Moment bounds for ions of spin 1/2 and 3/2 joined by a ligand at 105°

The cluster has six orbitals and eight electrons, with model parameters in eV:
- ion A: orbital d₁ at ε = −4; U = 8
- ligand L: orbitals x and y at ε = −6; U = 3, J = 0.6
- ion B: orbitals d₁, d₂ and d₃ at ε = −16; U = 8, J = 1
Each atom has Σ εᵢnᵢ + U Σ nᵢ↑nᵢ↓, plus Kanamori's (U − 5J/2)nᵢnⱼ − 2J Sᵢ·Sⱼ + J(c†ᵢ↑c†ᵢ↓cⱼ↓cⱼ↑ + h.c.) for each pair of its orbitals. The hopping −t Σσ (c†ᵢσ cⱼσ + h.c.) has t = 0.79 for A(d₁)–L(x); t = −0.79 for B(d₁)–L(x); t = 0.61 for A(d₁)–L(y) and B(d₁)–L(y); t = 0.1 for A(d₁)–B(d₁).

E(S) is this finite model's lowest energy with total spin S, measured from −49 eV, the rounded minimum without hopping. Do high-degree operators on single atoms or bilinears between atoms give the better lower bound?

Bounds are rounded outwards (lower ones down, upper ones up). Gaps and percentages come from the printed numbers, and those marked ≤ are rounded up.

Writing n(s) for n electrons with spin s, the interacting atoms have these lowest energies at and near their fillings:
- A: 0(0) at 0; 1(1/2) at −4; 2(0) at 0
- L: 2(0) at −9.6; 2(1) at −10.8; 3(1/2) at −12; 4(0) at −12
- B: 2(0) at −25; 2(1) at −27; 3(1/2) at −30; 3(3/2) at −33; 4(0) at −27; 4(1) at −29

Without hopping, a lowest state has 1(1/2) on A, 4(0) on L and 3(3/2) on B, at −4 − 12 − 33. With it, numerical eigenvectors give E(0) ≤ 2.0948, E(1) ≤ −0.47489 and E(2) ≤ −0.46424. For certified lower bounds we minimize ⟨H⟩ over symmetric moments that make ⟨X†Y⟩ positive semidefinite for X and Y in one list for the whole cluster, in a state annihilated by Σnᵢ − 8, by the total Sᶻ − S and S⁺, and by operators that lead to an impossible sector. The list always has 1, c, c† and the bilinears within each atom.

One route adds the bilinears between atoms, which gives the D, Q and G conditions. The other makes each interacting atom's density matrix positive, and adds the spin-½ parts of its cubic operators c†cc and quintic ones c†c†ccc, with adjoints, in which just one orbital, a hopping one, appears an odd number of times. For example, with L's orbitals numbered in order, the commutator of c₁↑ with that atom's energy is −6c₁↑ + 3n₁↓c₁↑ + 1.2n₂↑c₁↑ + 1.8n₂↓c₁↑ − 0.6S⁻₂c₁↓ + 0.6c†₁↓c₂↓c₂↑. Spin dressing adds Sᶻc↑ + S⁻c↓, with an ion's spin and another atom's hopping electron.

constraints | moments for each S | seconds | E(1) ≥ | E(2) ≥ | gap/|E(1)|
atomic density matrices | 165, 165 | 0.4 | −0.674 | −0.4670 | 42%
those + cubic | 315, 315 | 0.8 | −0.4927 | −0.46425 | 3.8%
those + cubic + quintic | 827, 827 | 5.3 | −0.4913 | −0.46425 | 3.5%
DQG | 278, 278 | 0.4 | −0.47490 | −0.46425 | ≤0.01%
DQG + atomic density matrices | 323, 323 | 1.0 | −0.47490 | −0.46425 | ≤0.01%
both routes | 923, 923 | 11 | −0.47490 | −0.46425 | ≤0.01%
both + spin dressing | 1227, 1227 | 21 | −0.47490 | −0.46425 | ≤0.01%

For the triplet, which hopping takes down to −0.475 eV, DQG ends within 0.01 meV, while the atomic route leaves 16.41 meV. The trial states put the quintet 10.65 meV above the triplet, and the table proves at least 10.64 meV. These are some uncertified optimal moments for S = 1, each rounded on its own, where a hop is Σσ (c†c + h.c.).

mean of | first row | with cubic | DQG | last row | trial state, symmetrized
electrons in A(d₁) | 1.000 | 1.040 | 1.052 | 1.052 | 1.052
electrons in L(x) | 1.883 | 1.926 | 1.932 | 1.932 | 1.932
electrons in L(y) | 1.980 | 1.961 | 1.965 | 1.965 | 1.965
electrons in B(d₁) | 1.000 | 1.058 | 1.052 | 1.052 | 1.052
electrons in B(d₂) | 1.068 | 1.007 | 1.000 | 1.000 | 1.000
spin squared on A | 0.750 | 0.719 | 0.711 | 0.711 | 0.711
spin squared on B | 3.497 | 3.618 | 3.658 | 3.658 | 3.658
hop A(d₁)–L(x) | 0.615 | 0.401 | 0.369 | 0.369 | 0.369
hop A(d₁)–L(y) | 0.134 | 0.264 | 0.251 | 0.251 | 0.251
hop A(d₁)–B(d₁) | 1.163 | 0.180 | 0.107 | 0.107 | 0.107
hop L(x)–B(d₁) | −0.601 | −0.386 | −0.369 | −0.369 | −0.369
spin product of A and B | −1.094 | −1.148 | −1.163 | −1.163 | −1.163

Scaling every hopping changes the comparison as follows, leaving out S = 2 (within 1 meV throughout).

S | factor | E(S) ≤ | with cubic | gap | DQG | gap
1 | 0.25 | −0.031256 | −0.03150 | 0.78% | −0.031258 | ≤0.01%
1 | 0.5 | −0.12373 | −0.1258 | 1.7% | −0.12374 | ≤0.01%
1 | 2 | −1.67348 | −1.832 | 9.5% | −1.67361 | ≤0.01%
1 | 4 | −5.1147 | −5.844 | 14% | −5.1159 | 0.023%